Antiferromagnetic spin-1 bosons on the Laves graph at filling 1

Each site of the infinite Laves graph (the cubic (10,3)-a net) holds any number of spin-1 bosons, with Cartesian components a, b, c, total number n and total spin S. A site has 3 neighbours.
H = −Σ_⟨ij⟩ K_ij + Σ u_i, with K_ij = a_i†a_j + b_i†b_j + c_i†c_j + h.c. and u = 6n(n − 1) + 1.2(S² − 2n).
Bound e, the lowest energy per site at mean density ⟨n⟩ = 1.

Bounds and percentage ranges are rounded outwards (lower ends down, upper ends up). Gaps and other percentages come from the printed numbers.

Anderson's bound writes H as a sum of overlapping cluster Hamiltonians h, each at least its lowest level. Single bonds need no chemical potential here. Each h conserves N = Σ n, so small N can be diagonalized (levels at or near the minimum are rounded down, to certified floors). For the tail of large N, h is bounded by a sum of one-site floors, since ±K_ij ≤ n_i + n_j, and S² ≥ 0 gives u ≥ −8.4n + 6n².
A bond has h = −K₁₂ + (1/3)(u₁ + u₂). For N = 0…3 the lowest levels are 0, −1, −1.1324, 0.793. For whole n the floor is 2n² − 3.8n ≥ 3n − 5.6 on each end, so h ≥ 3N − 11.2, which is at least 0.8 from N = 4 on. So e ≥ 3/2 × (−1.1324) ≥ −1.699.

Trial states bound e from above. The best Gutzwiller product of one-site states that was found has probabilities P(0), P(1), … ≈ 0.119, 0.764, 0.115, 0.002, <0.001, … with a condensate amplitude of 0.71. From its unrounded amplitudes, on-site energy 1.113 and hopping −1.513 give e ≤ −0.400. Products of clusters of 2 sites, holding 1/3 of the bonds, give −0.464. A pair gas starts from n = 1 everywhere, each site in its lowest state, with energy 0. Exciting a bond to the normalized first-order correction to its two sites costs Δ = 9.6, with matrix element τ = 1.886. Let ψ be the square root of a distribution that excites disjoint bonds with weight y² each, y = 0.17. As ψ ≥ 0 and no off-diagonal element of H is positive, other hops can be dropped, and a bond that is excited with probability w adds at most w(Δ − 2τ/y). The monomer–dimer recursion gives w ≥ 0.02531. With 3/2 bonds per site that adds at most −0.477, so e ≤ −0.477.

In the table, a cluster's bonds first have equal weights within a class, each with its share of its ends. Then each u, n and bond gets its own weight. The chemical potential is optimized for every entry. Sectors up to the listed N are certified one by one, on symmetric states, which hold the lowest level by Perron–Frobenius. A star is all the bonds at one site. Gaps from the reweighted bounds to −0.477 are relative to T = 0.842, the size of the retained hopping energy in the pair gas.
clusters | sites | N ≤ | states in the largest sector | e ≥ (equal) | e ≥ (reweighted) | gap | seconds
bonds | 2 | 11 | 2184 | −1.699 | −1.699 | 145% | 0.2
pairs of adjacent bonds | 3 | 7 | 3312 | −1.180 | −1.152 | 80% | 0.3
stars | 4 | 8 | 14472 | −1.014 | −0.989 | 61% | 1

Once averaged over the lattice's symmetries, a state has the same ⟨n⟩, ⟨u⟩ and ⟨K⟩ throughout each class, and reweighting exploits that. The optimum of the equally weighted stars has these uncertified averages:
part | averages | its best share of the class's u or K
α: 1 site of degree 3 | ⟨n⟩ = 1.00, ⟨u⟩ = 1.09 | 0.65
β: 3 sites of degree 1 | ⟨n⟩ = 1.00, ⟨u⟩ = 0.77 | 0.35
3 bonds α–β | ⟨K⟩ = 1.29 | 1.00
After reweighting, ⟨u⟩ = 0.97 on sites and ⟨K⟩ = 1.31 on bonds. Leaving the weights of n or of u unoptimized gives −0.996 or −1.014. With all weights free, also making equivalent sites agree on every P(n) up to n = 4 gives −0.985. At the reweighted optimum (−0.989) the 4-site cluster has N = 4. Thus −0.985 ≤ e ≤ −0.477, and the Gutzwiller bound is too high by 9.1% to 70% of T.

With the hopping scaled by s, using reweighted stars:
s | e ≥ | Gutzwiller e ≤
1/4 | −0.051 | 0.000
1/2 | −0.227 | 0.000
3/4 | −0.547 | −0.090
5/4 | −1.514 | −0.825
3/2 | −2.094 | −1.320
2 | −3.348 | −2.438
As e is concave in s, the true hopping energy at s = 1 is at least (−3.348 + 0.477)/1 = −2.871 and at most (−0.477 + 0.051)/0.75 = −0.568.